Is there a complete gap above band 2 of a rectangular lattice with plane group p2mg?

An atom in the infinite continuum has H = −∇² + V with

V = 0.5 cos y + 0.5 sin x sin y.

The coordinates are the phases bᵢ·r of the cell's reciprocal basis, so ∇² = ∂x² + 0.5∂y², with energies in units of ħ²b₁²/2m. Reciprocal vectors G = (h, j) have integer entries, and |G|² = h² + 0.5j². Bound Δ = min E₃(k) − max E₂(k), over the whole Brillouin zone of the primitive cell.

Bounds are rounded outwards (lower ones down, upper ones up), and squared distances are rounded up. Percentages and bounds on Δ come from the printed numbers, unless marked “before rounding” or “by slope”.

Term by term V ≥ −(0.5×1 + 0.5×1) = −1, and subdividing the cell proves V ≥ v = −0.708. Treated as separate oscillators (uncertified), the wells give Δ ≈ 0.84.

well at (in units of π) | per primitive cell | V | curvatures κ | quanta √(2κ) | lowest level
(1/2, 5/4) | 2 | −0.707 | 0.354, 0.354 | 0.841, 0.841 | 0.134

Symmetry and time reversal leave 1/4 of the zone, a quadrilateral with corners Γ = (0, 0), Y = (0, 1/2), X = (1/2, 0) and S = (1/2, 1/2), where |k|² ≤ 3/8. Plane waves up to a cutoff give upper bounds. On the rest H(k) ≥ d(G) = (|G| − |k|max)² − 0.708. If every d exceeds 0.9, subtracting Σ V|G⟩⟨G|V/(d − 0.9) over them (Schur) gives a lower matrix, whose levels below 0.9 are lower bounds at every k. Where a coarse search puts the edges, the two matrices give:

G² up to | waves | least d | E₂ at Γ | E₃ at (3/10, 1/2)
2 | 11 | (√3 − 0.612)² − 0.708 ≈ 0.5 | ≤ 0.341, no lower bound | ≤ 0.487, no lower bound
5.5 | 27 | (√6 − 0.612)² − 0.708 ≈ 2.7 | [0.33267, 0.33300] | [0.4534, 0.4557]
11 | 51 | (√12 − 0.612)² − 0.708 ≈ 7.4 | [0.332892, 0.332893] | [0.454603, 0.454606]

With 51 waves, the symmetry points and corners show that Δ ≤ 0.539 − 0.332 = 0.207:

k | levels for V = 0 | lower bands, roughly | E₂ | E₃
Γ | 0, 1/2 (×2) | −0.22 | [0.332, 0.333] | [0.616, 0.617]
Y | 1/8 (×2), 9/8 (×6) | −0.20 | [0.216, 0.217] | [0.819, 0.820]
X | 1/4 (×2), 3/4 (×4) | 0.01 | [0.013, 0.014] | [0.678, 0.679]
S | 3/8 (×4) | 0.03 | [0.026, 0.027] | [0.538, 0.539]

In between, use that H(k) − |k|² is affine in k. Cut the domain into six cells and freeze the two lowest states of each centre. Their top Ritz value is at least E₂ and convex in k, so the corners prove E₂ ≤ 0.406:

corners | top Ritz value there
Γ, Y, (1/4, 1/4) | 0.406, 0.251, 0.294
Γ, (1/4, 0), (1/8, 1/8) | 0.370, 0.311, 0.315
(1/8, 1/8), (1/4, 0), (1/4, 1/4) | 0.326, 0.285, 0.249
(1/4, 0), X, (1/4, 1/4) | 0.271, 0.048, 0.280
(1/4, 1/4), Y, S | 0.252, 0.357, 0.203
(1/4, 1/4), X, S | 0.283, 0.065, 0.081

For E₃, cut the domain afresh, and in each cell add to the lower matrix a large multiple of the projector on the centre's two lowest states. That has rank two, so the least eigenvalue μ is still at most E₃. For any point c, μ − |k − c|² is concave in k, so its least value at the corners bounds the whole cell. With rounded entries this gives E₃ ≥ 0.443, as the worst cell keeps the better bound that the same test gave on a larger cell, from which it was cut:

corners | μ there | c | squared distance to c | least difference | bound kept from a larger cell
Γ, Y, (1/4, 1/4) | 0.549, 0.808, 0.447 | (1/4, 1/4) | 0.094, 0.094, 0 | 0.447 | –
Γ, X, (1/4, 1/4) | 0.598, 0.574, 0.486 | (0.26, 0.24) | 0.097, 0.087, 0.001 | 0.485 | –
(1/4, 1/4), Y, (1/4, 1/2) | 0.460, 0.787, 0.461 | (0.25, 0.37) | 0.008, 0.071, 0.009 | 0.452 | –
(1/4, 1/4), (1/4, 1/2), (3/8, 3/8) | 0.495, 0.461, 0.452 | (0.34, 0.41) | 0.021, 0.013, 0.002 | 0.448 | –
(1/4, 1/4), X, S | 0.455, 0.633, 0.487 | (0.33, 0.33) | 0.010, 0.084, 0.044 | 0.443 | –
(3/8, 3/8), (1/4, 1/2), S | 0.469, 0.430, 0.516 | (1/4, 1/2) | 0.024, 0, 0.063 | 0.430 | 0.445 on (1/4, 1/4), (1/4, 1/2), S

Conversely, E₂ ≥ 0.3328921 at Γ and E₃ ≤ 0.4520303 at about (0.325, 0.500), found by the bisection below, so Δ ≤ 0.1191382. The slack is the distance to that, as a share of its size. Now bisect the worst cell repeatedly, each half keeping its parent's bound if that is better. Here the corner values and distances aren't rounded. For comparison, the last column uses only that √(E + 0.708) has slope at most 1 in k, with at least as many cells.

cells | max E₂ ≤ | min E₃ ≥ | Δ ≥ | slack | time | Δ ≥, by slope
2 + 2 | 0.619 | 0.243 | −0.376 | 416% | 14 ms | −1.188
6 + 6 | 0.406 | 0.445 | 0.039 | 67% | 56 ms | −0.583
24 + 24 | 0.3332 | 0.4510 | 0.1178 | 1.1% | 0.2 s | −0.168
100 + 100 | 0.3328924 | 0.4520281 | 0.1191357 | 0.0021% | 0.97 s | 0.023

So 0.1191357 ≤ Δ ≤ 0.1191382, and the gap is complete. Before rounding, the cutoff's uncertainty in the two levels behind the upper bound makes up nearly all of this interval. Discarding the cells whose bounds rule them out puts the maximum within 0.002 of Γ and the minimum within 0.004 of (0.325, 0.5), up to symmetry, so the gap is indirect. The symmetry points and corners alone overestimate Δ by at least 0.538 − 0.333 − 0.1192 = 0.0858. The oscillator estimate is about 7.1 times the gap.

The same proof at other depths gives:

V scaled by | max E₂ | min E₃ | Δ
0.25 | [0.517, 0.518] | [0.404, 0.405] | [−0.114, −0.112]
0.5 | [0.463, 0.464] | [0.428, 0.429] | [−0.036, −0.034]
0.75 | [0.403, 0.404] | [0.445, 0.446] | [0.041, 0.043]
1 | [0.3328921, 0.3328924] | [0.4520281, 0.4520303] | [0.1191357, 0.1191382]

The gap opens between 0.5 and 0.75 times this depth.